A quantum Hall bilayer at total filling 1 of bilayer graphene's N = 2 Landau level, with bare Coulomb repulsion

Spin-polarized electrons, half in each of two infinite planes, are confined to bilayer graphene's N = 2 Landau level, at total filling ν = 1, with no tunnelling. Lengths are in magnetic lengths ℓ, and energies in e²/ℓ. The pair potential is v(r) = 1/r, with transform v̂(k) = 2π/k. The level's form factor is F = 1 − (1/2)x + (1/16)x², with x = k². Between the layers it is v_o = v(√(r² + d²)), for separations d = 0.3, 0.6 and 2. We bound ε, the least interaction energy per particle less the uniform mean field, in this projected model.

Bounds are rounded outwards: lower ones and their terms down, and upper ones (the trial states' energies) up. Gaps and percentages come from the printed numbers.

A particle has on average aₘ ≥ 0 partners of relative angular momentum m in its own layer, and bₘ ≥ 0 in the other. The guiding centres Rⱼ have three nonnegative structure factors s = ⟨|Σⱼσⱼ exp(ik·Rⱼ)|²⟩/N, averaged over angles. In s₊, σ = 1 and the mean density's peak is removed; in s₋, σ = ±1 by layer; and in sₓ, σ flips the layer. With [f] = ∫s f exp(−x/2) dx, x = k² and Laguerre's Lₘ(x),

aₘ = 1 − 2(−1)ᵐ + ([Lₘ]₊ + [Lₘ]₋)/2, bₘ = 1 + ([Lₘ]₊ − [Lₘ]₋)/2, [Lₘ]ₓ = (−1)ᵐ(2 − bₘ).

The last relation holds because swapping a pair's labels is, by the statistics, swapping its positions. Likewise aₘ = 0 for even m. With U_± = F²(v̂ ± v̂_o)/(8π), ε = ε₀ + ([U₊]₊ + [U₋]₋)/2, where ε₀ = −½∫(U₊ + U₋) exp(−x/2) dx = −0.37453, rounded down. Since s ≥ 0, any W ≤ U has [W] ≤ [U], and any Y ≥ 0 has [Y] ≥ 0. A certificate is a W whose moment the constraints bound from below. Interval arithmetic proves each inequality for all x > 0.

d = 0.3.
W₊ = −0.0016195L₀ − 0.00006L₁ + 0.0017465L₂ + 0.0000265L₃ + 0.002047L₄ − 0.0000065L₅ + 0.0011025L₆ + 0.000408L₇ = 0.0036445 − 0.021139x + 0.0391485x²/2 − 0.0444795x³/6 + 0.032832x⁴/24 − 0.0151765x⁵/120 + 0.0039585x⁶/720 − 0.000408x⁷/5040 ≤ U₊
W₋ = −0.0015615L₀ + 0.00006L₁ + 0.0017805L₂ − 0.0000265L₃ + 0.002072L₄ + 0.0000065L₅ + 0.0008135L₆ + 0.000424L₇ = 0.0035685 − 0.019711x + 0.0353045x²/2 − 0.0394365x³/6 + 0.029147x⁴/24 − 0.0137915x⁵/120 + 0.0037815x⁶/720 − 0.000424x⁷/5040 ≤ U₋
Y = 0.000058L₀ − 0.00012L₁ + 0.000034L₂ + 0.000053L₃ + 0.000025L₄ − 0.000013L₅ − 0.000018L₆ − 0.000016L₇ = 0.000003 + 0.000078x − 0.000393x²/2 + 0.000897x³/6 − 0.00087x⁴/24 + 0.000457x⁵/120 − 0.00013x⁶/720 + 0.000016x⁷/5040 ≥ 0

x | 0.5 | 0.9 | 2 | 3.5 | 5.4 | 9.2 | 15 | 23.6
U₊ | 0.3749 | 0.1666 | 0.0183 | 0.0001 | 0.0024 | 0.3302 | 4.847 | 36.57
W₊ | −0.0029 | −0.0041 | −0.0015 | 0.00005 | 0.0009 | 0.0402 | 1.080 | 31.26
U₋ | 0.0396 | 0.0235 | 0.0038 | 0.00001 | 0.0008 | 0.1406 | 2.537 | 22.76
W₋ | −0.0026 | −0.0039 | −0.0017 | 9×10⁻⁶ | 0.0008 | 0.0390 | 1.155 | 22.72
Y | 9×10⁻⁶ | 1×10⁻⁶ | 0.0001 | 0.0005 | 0.0008 | 0.00004 | 0.0041 | 0.2420

So [W₊]₊ + [W₋]₋ − [Y]ₓ = 0.010708 − 0.007289ν + 0.000271b₆ + 0.000832a₇, and ε ≥ −0.37453 + 0.00170 = −0.37283.

d = 0.6.
W₊ = −0.001824L₀ − 0.0000205L₁ + 0.0020615L₂ + 0.000009L₃ + 0.0023975L₄ − 0.0000025L₅ + 0.0011325L₆ + 0.0005325L₇ = 0.004286 − 0.0242295x + 0.0446185x²/2 − 0.0508615x³/6 + 0.03801x⁴/24 − 0.017975x⁵/120 + 0.00486x⁶/720 − 0.0005325x⁷/5040 ≤ U₊
W₋ = −0.001804L₀ + 0.0000205L₁ + 0.0020735L₂ − 0.000009L₃ + 0.0024065L₄ + 0.0000025L₅ + 0.0010485L₆ + 0.0005385L₇ = 0.004277 − 0.0238395x + 0.0435465x²/2 − 0.0494595x³/6 + 0.036994x⁴/24 − 0.017602x⁵/120 + 0.004818x⁶/720 − 0.0005385x⁷/5040 ≤ U₋
Y = 0.00002L₀ − 0.000041L₁ + 0.000012L₂ + 0.000018L₃ + 0.000009L₄ − 0.000005L₅ − 0.000006L₆ − 0.000006L₇ = 0.000001 + 0.00003x − 0.000146x²/2 + 0.000326x³/6 − 0.000316x⁴/24 + 0.000167x⁵/120 − 0.000048x⁶/720 + 0.000006x⁷/5040 ≥ 0

x | 0.5 | 1 | 2 | 3.4 | 3.5 | 5.3 | 9.1 | 15
U₊ | 0.3428 | 0.1225 | 0.0158 | 0.0001 | 0.00004 | 0.0015 | 0.2549 | 4.053
W₊ | −0.0032 | −0.0047 | −0.0018 | 0.0001 | 0.00004 | 0.0009 | 0.0435 | 1.315
U₋ | 0.0717 | 0.0357 | 0.0063 | 0.00005 | 0.00002 | 0.0009 | 0.1832 | 3.330
W₋ | −0.0031 | −0.0046 | −0.0019 | 0.00004 | 0.00001 | 0.0009 | 0.0431 | 1.338
Y | 4×10⁻⁶ | 5×10⁻⁷ | 0.00003 | 0.0002 | 0.0002 | 0.0003 | 0.00002 | 0.0017

So [W₊]₊ + [W₋]₋ − [Y]ₓ = 0.012704 − 0.008572ν + 0.000078b₆ + 0.001071a₇, and ε ≥ −0.3746 + 0.0020 = −0.3726.

d = 2.
W₊ = −0.00175L₀ + 0.0021L₂ + 0.00245L₄ + 0.00115L₆ + 0.0006L₇ = 0.00455 − 0.0251x + 0.04665x²/2 − 0.0538x³/6 + 0.0407x⁴/24 − 0.0195x⁵/120 + 0.00535x⁶/720 − 0.0006x⁷/5040 ≤ U₊
W₋ = W₊ ≤ U₋

x | 0.5 | 0.9 | 2 | 3.4 | 5.2 | 5.3 | 6.5 | 10
U₊ | 0.2576 | 0.1093 | 0.0117 | 0.0001 | 0.0009 | 0.0012 | 0.0151 | 0.4009
W₊ | −0.0032 | −0.0047 | −0.0017 | 0.0001 | 0.0007 | 0.0010 | 0.0082 | 0.0678
U₋ | 0.1569 | 0.0808 | 0.0104 | 0.0001 | 0.0009 | 0.0012 | 0.0149 | 0.3995

So [W₊]₊ + [W₋]₋ = 0.0134 − 0.0091ν + 0.0012a₇, and ε ≥ −0.3746 + 0.0021 = −0.3725.

Upper bounds come from Hartree–Fock states. In a coherent one every electron is in the layers' even superposition, and in a staggered one each layer has its own shifted copy of the pattern.

State | d = 0.3 | d = 0.6 | d = 2
coherent uniform occupation | −0.3450 | −0.325 | −0.273
staggered stripes | −0.3166 (period 5.5) | −0.314 (period 4.7) | −0.313 (period 4.3)
staggered triangular Wigner crystal | −0.3230 | −0.323 | −0.323
staggered square Wigner crystal | −0.3230 | −0.323 | −0.323
staggered square crystal of 2-particle bubbles | −0.3201 | −0.318 | −0.315

Optimized lower bounds follow, first from the pair constraints up to a given m, and last with one group of them left out.

Constraints | d = 0.3 | d = 0.6 | d = 2 | Time
s ≥ 0 alone | −0.3746 | −0.375 | −0.375 | –
m ≤ 1 | −0.3746 | −0.375 | −0.375 | 0.08 s
m ≤ 3 | −0.3746 | −0.375 | −0.375 | 0.09 s
m ≤ 5 | −0.3746 | −0.375 | −0.375 | 0.1 s
m ≤ 7 | −0.3729 | −0.373 | −0.373 | 0.2 s
m ≤ 11 | −0.3728 | −0.373 | −0.373 | 0.3 s
m ≤ 15 | −0.3728 | −0.373 | −0.373 | 0.5 s
m ≤ 19 | −0.3728 | −0.373 | −0.373 | 0.7 s
m ≤ 19 without the statistics' zeros | −0.3729 | −0.373 | −0.373 | –
m ≤ 18 without aₘ ≥ 0 | −0.3728 | −0.373 | −0.373 | –
m ≤ 19 without bₘ ≥ 0 | −0.3728 | −0.373 | −0.373 | –
m ≤ 19 without sₓ ≥ 0 | −0.3728 | −0.373 | −0.373 | –

With gaps relative to the best trial energy:
At d = 0.3, −0.3728 ≤ ε ≤ −0.3450 (8.1%).
At d = 0.6, −0.3726 ≤ ε ≤ −0.325 (15%).
At d = 2, −0.3725 ≤ ε ≤ −0.323 (15%), so the coherent uniform state (Halperin's 111) isn't the ground state.

The first amplitudes at the relaxations' optima are uncertified, and 0 means under 0.0005.

m | 0 | 1 | 2 | 3 | 4 | 5 | 6 | 7
pseudopotential Vₘ in a layer | 0.611 | 0.471 | 0.386 | 0.303 | 0.276 | 0.235 | 0.211 | 0.194
d = 0.3, Vₘ across | 0.547 | 0.435 | 0.360 | 0.298 | 0.265 | 0.233 | 0.210 | 0.194
d = 0.3, aₘ | 0 | 0.17 | 0 | 4.66 | 0 | 1.52 | 0 | 0
d = 0.3, bₘ | 0.75 | 1.97 | 0.09 | 0.61 | 1.14 | 2.33 | 0 | 1.68
d = 0.6, Vₘ across | 0.492 | 0.402 | 0.339 | 0.289 | 0.256 | 0.229 | 0.208 | 0.192
d = 0.6, aₘ | 0 | 0.17 | 0 | 4.68 | 0 | 1.41 | 0 | 0
d = 0.6, bₘ | 0.83 | 1.78 | 0.06 | 0.69 | 1.31 | 2.45 | 0 | 1.73
d = 2, Vₘ across | 0.325 | 0.288 | 0.259 | 0.235 | 0.216 | 0.200 | 0.187 | 0.176
d = 2, aₘ | 0 | 0.17 | 0 | 4.70 | 0 | 1.36 | 0 | 0
d = 2, bₘ | 0.68 | 2.19 | 0.002 | 0.31 | 1.32 | 1.95 | 1.19 | 1.02